The spatial extent of tropothione from energy bounds alone

Tropothione, C₇H₆S, is the planar ring C(S)–CH–CH–CH–CH–CH–CH, numbered 1 to 7 in that order, with S8 on C1. The ring atoms lie on a circle in the yz plane, with z pointing from its centre to C1 and numbers increasing from +z towards +y, and outside bonds are radial. Its bonds, and their symmetric copies, are C1–C2 = 1.45, C2–C3 = 1.37, C3–C4 = 1.43, C4–C5 = 1.37, C1–S8 = 1.68 and C–H = 1.09 Å. Ĥ is the Coulomb Hamiltonian of 8 π electrons (56 more are frozen) in 8 orbitals: π₁² π₂² π₃² π₄² of Hartree–Fock (RHF) in cc-pVDZ, and the 4 virtual π combinations closest to the STO-3G space. Its rounded integrals define a finite-basis problem, not the continuum one. Energies are in mEh, with totals counted from E(RHF) = −666.065 Eh. The Fock levels are π₁ −523, π₂ −423 (26% on C1), π₃ −406 (27% each on C3 and C6), π₄ −283 (49% on S8), π₅ 114 (32% on C1), π₆ 124 (24% each on C2 and C7), π₇ 384 (28% on C1) and π₈ 390 (26% each on C4 and C5). Percentages are uncertified weights of orbitals on atoms and, below, of vectors in excitations i → a of the RHF determinant (only the largest are listed).

ψ is the lowest of 900 ¹A₁ states (in C₂v), and A is the spatial extent, Σr² over the 8 active electrons, about the centre of nuclear charge (in a₀²). Operators are projected on these states. Enclose ⟨A⟩ in ψ from the concavity of the lowest energy of Ĥ + λA, using a sharp floor under the second level and these trial states, found anew at each λ in fixed orbitals: configuration interaction truncated by excitation rank. Bounds are rounded outwards. Widths are taken from the printed bounds; other table entries, intermediate steps and diagnostics use unrounded values.

As exceptions, the worked example's bounds on ⟨A⟩, its δ, each λ* and ratios quoted in the text come from the printed numbers. The Ritz bound U is rounded up, and Temple's L down.

Shell by shell, RHF gives 2×15.008 (π₁) + 2×18.244 (π₂) + 2×14.799 (π₃) + 2×22.176 (π₄) ≈ 140.5. A's spectrum lies between A₋ = 82.1 and A₊ = 179.1. With ψ as a trial state, the lowest ¹A₁ level of Ĥ + λ(A − 140) obeys E₀(λ) ≤ E₀(0) + λ(⟨A⟩ − 140). So ⟨A⟩ is enclosed by a Ritz bound U ≥ E₀(0) and Temple's L = E − σ²/(β − E) ≤ E₀(±λ), where E and σ are a trial state's mean energy and spread. β is the second level (at λ = 0, 65% π₄ → π₅) rounded down, and is proved by an untimed Cholesky factorization after lifting the lowest state. λ is in mEh per a₀².

CISDT (289 functions) has U = −84.2. At λ = 10, L = −133.32 − 97.463²/(82 + 133.32) ≈ −177.5, so ⟨A⟩ ≥ 140 + (−177.5 + 84.2)/10 ≈ 130. At λ = −10, L = −112.56 − 75.225²/(112 + 112.56) ≈ −137.8, so ⟨A⟩ ≤ 140 + (−84.2 + 137.8)/10 ≈ 146.
λ | E | σ | β | L | ⟨A⟩
−20 | −201.1 | 72.3 | 35 | −223.3 | ≤ 147
−10 | −112.6 | 75.2 | 112 | −137.8 | ≤ 146
−5 | −89.3 | 84.6 | 125 | −122.7 | ≤ 148
−2 | −83.9 | 90.9 | 125 | −123.5 | ≤ 160
0 | −84.2 | 94.6 | 123 | −127.4 | –
2 | −87.7 | 97.5 | 120 | −133.5 | ≥ 115
5 | −99.1 | 99.7 | 111 | −146.4 | ≥ 127
10 | −133.3 | 97.5 | 82 | −177.5 | ≥ 130
20 | −253.9 | 86.7 | −61 | −293.0 | ≥ 129

Summed over excited states, the uncertified curvature −E₀″(0) is χ = 2×4.52²/215 (65% π₄ → π₅) + 2×3.71²/284 (26% π₃ → π₆) + 2×5.33²/392 (26% π₂ → π₅) + 2×7.05²/414 (40% π₃ → π₆) + … ≈ 0.787. If the uncertainty δ = U − L(0) = 43.2 and χ stayed constant, ±λ would give a width of 2δ/λ + χλ, which is least, 16, at λ* = √(86.4/0.787) ≈ 10. Of the actual 16, rounding aside, about 51% comes from curvature, 39% from the errors of L and the rest from the error of U. Upper bounds E cannot replace L: doing so at λ = ±0.5 would claim [138.839, 139.243], and miss the true 138.744.

For each trial space, trying round λ in a range set by λ*, the excitation gap and A's spread, and with the width in units of 1.72, the distance from RHF's 140.46 to the uncertified true 138.74:
trial | dimension | ms each | δ | λ* | best λ tried | lower | upper | width
RHF | 1 | <0.1 | 530 | 37 | ±10 | A₋ | A₊ | 56
CISD | 81 | 0.4 | 48 | 11 | ±10 | 126 | 149 | 13
CISDT | 289 | 2 | 43 | 10 | ±10 | 130 | 146 | 9.3
CISDTQ | 611 | 15 | 2.6 | 2.6 | ±2 | 136.4 | 140.7 | 2.5
CISDTQ5 | 819 | 38 | 1.8 | 2.1 | ±2 | 136.9 | 140.4 | 2.0
CISDTQ56 | 891 | 48 | 0.031 | 0.28 | ±0.2 | 138.50 | 138.98 | 0.28

From CISDT to CISDTQ56, δ shrinks 1400-fold and the width 33-fold. The RHF value, 140.456, is first excluded by CISDTQ5, and CISDTQ56 proves that correlation in this space lowers ⟨A⟩ by 1.47 to 1.96 a₀². Of the uncertified shift, −1.72, changes of occupation (chiefly π₂ −0.064, π₃ −0.074, π₄ −0.100, π₅ +0.093 and π₆ +0.106) supply −0.82. The other −0.90 is off-diagonal, A_pq times the density matrix, with its largest terms from π₄–π₅ (2×2.79×(−0.103) ≈ −0.57) and π₃–π₆ (2×4.16×(−0.0291) ≈ −0.24).